Contact forces on a line: energy bounds for ABCD with masses 1 : 3 : 4 : 6

Particles on a continuous line, at zero total momentum, have H = Σpᵢ²/2mᵢ − Σgᵢⱼ δ(xᵢ − xⱼ), with ħ = 1, masses m_A = 1, m_B = 3, m_C = 4 and m_D = 6, and couplings g_AB = 4, g_AC = 2, g_AD = 1, g_BC = −1, g_BD = 1 and g_CD = 2. Bound the bottom E of the spectrum of ABCD, and test its stability.

Bounds given as decimals are rounded outwards (lower ones down, upper ones up), and decimal values of ε down. Percentages come from the printed numbers.

Pairs. If the kinetic energy is shared out as Σaᵢⱼpᵢⱼ², with pᵢⱼ conjugate to xᵢ − xⱼ, each attractive pair contributes at least −g²/4a. With μ the reduced mass, the naive a = 1/(6μ) drops the pairs' overall motion, and Hall and Post's a = (mᵢ + mⱼ)/(2μΣm) does not. Their optimized version also mixes spectators' momenta into each pᵢⱼ (particles are numbered alphabetically). Percentages are gaps to the best upper bound, relative to its size.
The attractive pairs AB, AC, AD, BD and CD get a = (2/9, 5/24, 7/36, 1/12, 5/72) and E ≥ −18 − 24/5 − 9/7 − 3 − 72/5 = −1452/35 (159%), or a = (4/21, 25/112, 7/24, 9/56, 25/168) and E ≥ −21 − 112/25 − 6/7 − 14/9 − 168/25 ≥ −34.62 (116%). With p₁₂ = (p₁ − p₂)/2 − (19/180)p₃ − (5/36)p₄, p₁₃ = (p₁ − p₃)/2 − (5/208)p₂ − (55/208)p₄, p₁₄ = (p₁ − p₄)/2 − (8/99)p₂ − (10/33)p₃, p₂₄ = (p₂ − p₄)/2 + (9/148)p₁ − (41/148)p₃ and p₃₄ = (p₃ − p₄)/2 − (5/88)p₁ − (1/8)p₂, the shares can be a = (0.5213, 0.2758, 0.1371, 0.1164, 0.1813), rounded down, and E ≥ −20.79 (30%).

Orderings. Cut space into the orderings of the particles, and split each contact's g into shares y and y′ for the two orderings that meet there. In one ordering, give the particles numbers u that step up by y from left to right. Completing the squares |∂ᵢΨ + 2mᵢuᵢΨ|², with Σmu shifted to 0, absorbs those shares and leaves the energy ε = −2[Σmu² − (Σmu)²/Σm], so E ≥ min ε. One choice is y = g/2. Another is Barta's, 2mᵢuᵢ = −∂ᵢ ln ψ for ψ = exp(−Σκᵢⱼ|xᵢ − xⱼ|) with κ = μg, and then ε is ψ's local energy. Mirror images are counted together.
Here κ = 3 (AB), 8/5 (AC), 6/7 (AD), −12/7 (BC), 2 (BD) and 24/5 (CD).
ordering | ε for y = g/2 | 2mu from ψ | its ε
ABCD | −90/7 | −191/35, 19/7, −172/35, 268/35 | −24.03
ABDC | −22 | −191/35, 19/7, −68/35, 164/35 | −19.18
ACBD | −73/28 | −191/35, −52/35, −5/7, 268/35 | −20.14
ACDB | −409/28 | −191/35, −52/35, 128/35, 23/7 | −452/25
ADBC | −13/7 | −191/35, −208/35, 47/7, 164/35 | −28.10
ADCB | −45/7 | −191/35, −208/35, 284/35, 23/7 | −27.87
BACD | −460/7 | −23/7, 19/35, −172/35, 268/35 | −9.86
BADC | −306/7 | −23/7, 19/35, −68/35, 164/35 | −5.01
BCAD | −325/28 | −23/7, −284/35, 131/35, 268/35 | −548/25
BDAC | −115/7 | −23/7, −128/35, 79/35, 164/35 | −8.21
CABD | −460/7 | −164/35, −79/35, −5/7, 268/35 | −10.27
CBAD | −234/7 | −164/35, −47/7, 131/35, 268/35 | −22.15
Halving is limited by BACD, where u = (0, 2, 3, 4) and E ≥ −2[136 − 38²/14] = −460/7 (310%). Barta's choice is limited by ADBC, and gives E ≥ −28.10 (75%).

Best shares. Maximizing min ε, with y + y′ ≥ g at each contact, is a convex problem, whose solution is rounded here. The last column compares its multipliers with the orderings' probabilities in the best one-term trial state, each rounded so that they add up to 1.
ordering | y | ε | probability
ABCD | 2.62, −0.87, 1.06 | −16.71 | 0.136 / 0.111
ABDC | 2.51, −0.27, 0.94 | −16.77 | 0.144 / 0.146
ACBD | 2.44, −0.13, 0.77 | −16.78 | 0.059 / 0.060
ACDB | 1.95, 0.81, 0.23 | −16.78 | 0.109 / 0.095
ADBC | 1.76, 1.27, −0.53 | −16.67 | 0.070 / 0.059
ADCB | 1.75, 1.19, −0.47 | −16.75 | 0.103 / 0.070
BACD | 1.38, −0.31, 0.95 | −16.78 | 0.081 / 0.109
BADC | 1.49, −0.34, 1.05 | −16.82 | 0.094 / 0.143
BCAD | −0.48, 2.31, −0.75 | −16.71 | 0.059 / 0.044
BDAC | 0.53, 1.34, 0.05 | −16.71 | 0.064 / 0.078
CABD | −0.44, 1.59, 0.47 | −16.67 | 0.041 / 0.049
CBAD | −0.52, 2.41, −0.76 | −16.87 | 0.040 / 0.036
So E ≥ −16.87, and with six decimals in y, E ≥ −16.75 (4.4%, 0.1 s).

Upper bounds. The state exp(−Σ c × gap between neighbours) is continuous if each rate c depends only on the two groups that the gap separates, and an ordering then has weight Π1/c, as does its mirror image.
Barta's ψ has c = 191/35 (A|BCD), 23/7 (B|ACD), 164/35 (C|ABD), 268/35 (D|ABC), 96/35 (AB|CD), 243/35 (AC|BD) and 57/5 (AD|BC), and the weighted mean of its unrounded ε gives E ≤ −14.36. Rates (4.9, 5, 6, 7.9, 4.4, 8.1, 11) give −15.75, and a sum of six such terms gives −16.04 (6.2 s).

Result. The same method bounds the fragments, whose energies are the break-up thresholds. For the whole cluster, −16.75 ≤ E ≤ −16.04. The thresholds obey E(CD) + E(AB) ≥ −10.80, E(ABD) ≥ −8.92, E(ACD) ≥ −8.16 and E(ABC) ≥ −8.15, and the rest are no lower than the last, so ABCD is stable by at least 5.2.